A four-state model of the dipole moment μ_z of nitrogen trifluoride, bounded by hand

Nitrogen trifluoride, NF₃, has three equal bonds from N, spaced evenly about the z axis at the polar angle ∠FNz, one of them in the yz plane. It has N–F = 1.37 Å and ∠FNz = 64°. Take the Coulomb Hamiltonian Ĥ of 8 electrons (26 more are frozen) in 7 orbitals: 5e⁴ 1a₂² 6a₁² of Hartree–Fock (RHF) in cc-pVDZ, and the 3 virtual combinations closest to the STO-3G space. A is the dipole moment μ_z, Σqz over all charges q, about the centre of nuclear charge (in D).

Keep only the RHF determinant Φ and the normalized parts 6a₁² → 6e² of ĤΦ, 6a₁ → 7a₁ of AΦ and 5e 6a₁ → 6e 7a₁ of ĤΦ. In that order, rounding defines a finite model. With rows separated by semicolons, the energy above Φ's, in 0.01 Eh, is
H = [0, 8, 0, 6; 8, 95, −9, 7; 0, −9, 47, −10; 6, 7, −10, 111],
and A = −0.434 + 0.1B, with
B = [0, 0, 7, 0; 0, −5, 0, 0; 7, 0, −17, −1; 0, 0, −1, 2].
Enclose ⟨B⟩ in the lowest eigenvector ψ of H, whose eigenvalue is E₀. Bounds are rounded outwards.

The bounds on s² and 2sΔ, and the second proof's energy U, are rounded up before they are used. Widths and the percentage come from the printed numbers.

Without its first row and column, H has Gershgorin discs that start at 95 − 9 − 7 = 79, 47 − 9 − 10 = 28 and 111 − 7 − 10 = 94. By interlacing, its second eigenvalue is at least β = 28. The discs of B give −25 ≤ B ≤ 7. A trial vector with mean energy U and variance σ² is within an angle of ψ whose sine s obeys s² ≤ σ²/(σ² + (β − U)²). If B has mean b and variance Δ² in it, splitting ψ along and across it gives b − 2sΔ − s²(b + 25) ≤ ⟨B⟩ ≤ b + 2sΔ + s²(7 − b).

Φ itself has U = b = 0, σ² = 8² + 6² = 100 and Δ² = 7² = 49. So s² ≤ 100/(100 + 28²) ≈ 0.114, 2sΔ ≤ 4.73, and ⟨B⟩ lies in [−8, 6].

First-order perturbation theory gives (1, −8/95, 0/47, −6/111), and 20 times that rounds to v = (20, −2, 0, −1). Then v·v = 405, Hv = (−22, −37, 28, −5) and Bv = (0, 10, 141, −2), so U = −361/405 ≈ −0.89136, σ² = 2662/405 − U² ≈ 5.7783, b = −18/405 ≈ −0.044 and Δ² = 19985/405 − b² ≈ 49.34. So s² ≤ 5.7783/(5.7783 + 28.891²) ≈ 0.00688, 2sΔ ≤ 1.17, and ⟨B⟩ lies in [−1.4, 1.2].

Correcting each entry but the first by its residual over H_ii − U gives (20, −2 + 38.8/95.9, −28/47.9, −1 + 5.9/111.9), and 5 times that rounds to v = (100, −8, −3, −5). Then v·v = 10098, Hv = (−94, 32, −19, 19) and Bv = (−21, 40, 756, −7), so U = −9694/10098 ≈ −0.959992, σ² = 10582/10098 − U² ≈ 0.12635, b = −4653/10098 ≈ −0.461 and Δ² = 573626/10098 − b² ≈ 56.59. So s² ≤ 0.12635/(0.12635 + 28.96²) ≈ 0.000151, 2sΔ ≤ 0.185, and ⟨B⟩ lies in [−0.65, −0.27].

A second proof needs no gap. If H + λB − L is positive, its mean in ψ gives λ⟨B⟩ ≥ L − E₀ ≥ L − U, with U = −0.9599 from the last v. Each L is just under the lowest eigenvalue of H + λB, found numerically, at the best of 12 round λ of each sign. For λ = 0.05 and L = −0.9848 that matrix is [0.9848, 8, 0.35, 6; 8, 95.7348, −9, 7; 0.35, −9, 47.1348, −10.05; 6, 7, −10.05, 112.0848]. Eliminating from the last row up, exactly but shown rounded, leaves [0.66361, 7.62528, 0.88799; 7.62528, 95.29763, −8.37235; 0.88799, −8.37235, 46.23367], then [0.64656, 7.78609; 7.78609, 93.7815], and finally 0.64656 − 7.78609²/93.7815 ≈ 0.0001. All pivots are positive, so ⟨B⟩ ≥ (−0.9848 + 0.9599)/0.05 = −0.498.

For λ = −0.05 and L = −0.9444 that matrix is [0.9444, 8, −0.35, 6; 8, 96.1944, −9, 7; −0.35, −9, 48.7944, −9.95; 6, 7, −9.95, 111.8444]. Eliminating from the last row up, exactly but shown rounded, leaves [0.62252, 7.62448, 0.18378; 7.62448, 95.75629, −8.37726; 0.18378, −8.37726, 47.90922], then [0.62182, 7.65661; 7.65661, 94.29147], and finally 0.62182 − 7.65661²/94.29147 ≈ 9×10⁻⁵. All pivots are positive, so ⟨B⟩ ≤ (−0.9444 + 0.9599)/(−0.05) = −0.31.

The second proof's interval is 2.0 times narrower than the first proof's best. Together they put ⟨B⟩ in [−0.498, −0.31], and this model's ⟨A⟩ in [−0.4838, −0.465] D. Diagonalization (uncertified) gives E₀ = −0.9615, a second eigenvalue of 44.3 against β = 28, and ⟨B⟩ = −0.403, of whose size the width is 47%. With all ¹A′ states of these orbitals, ⟨A⟩ would be −0.50; the bounds cover neither the truncation nor the rounding.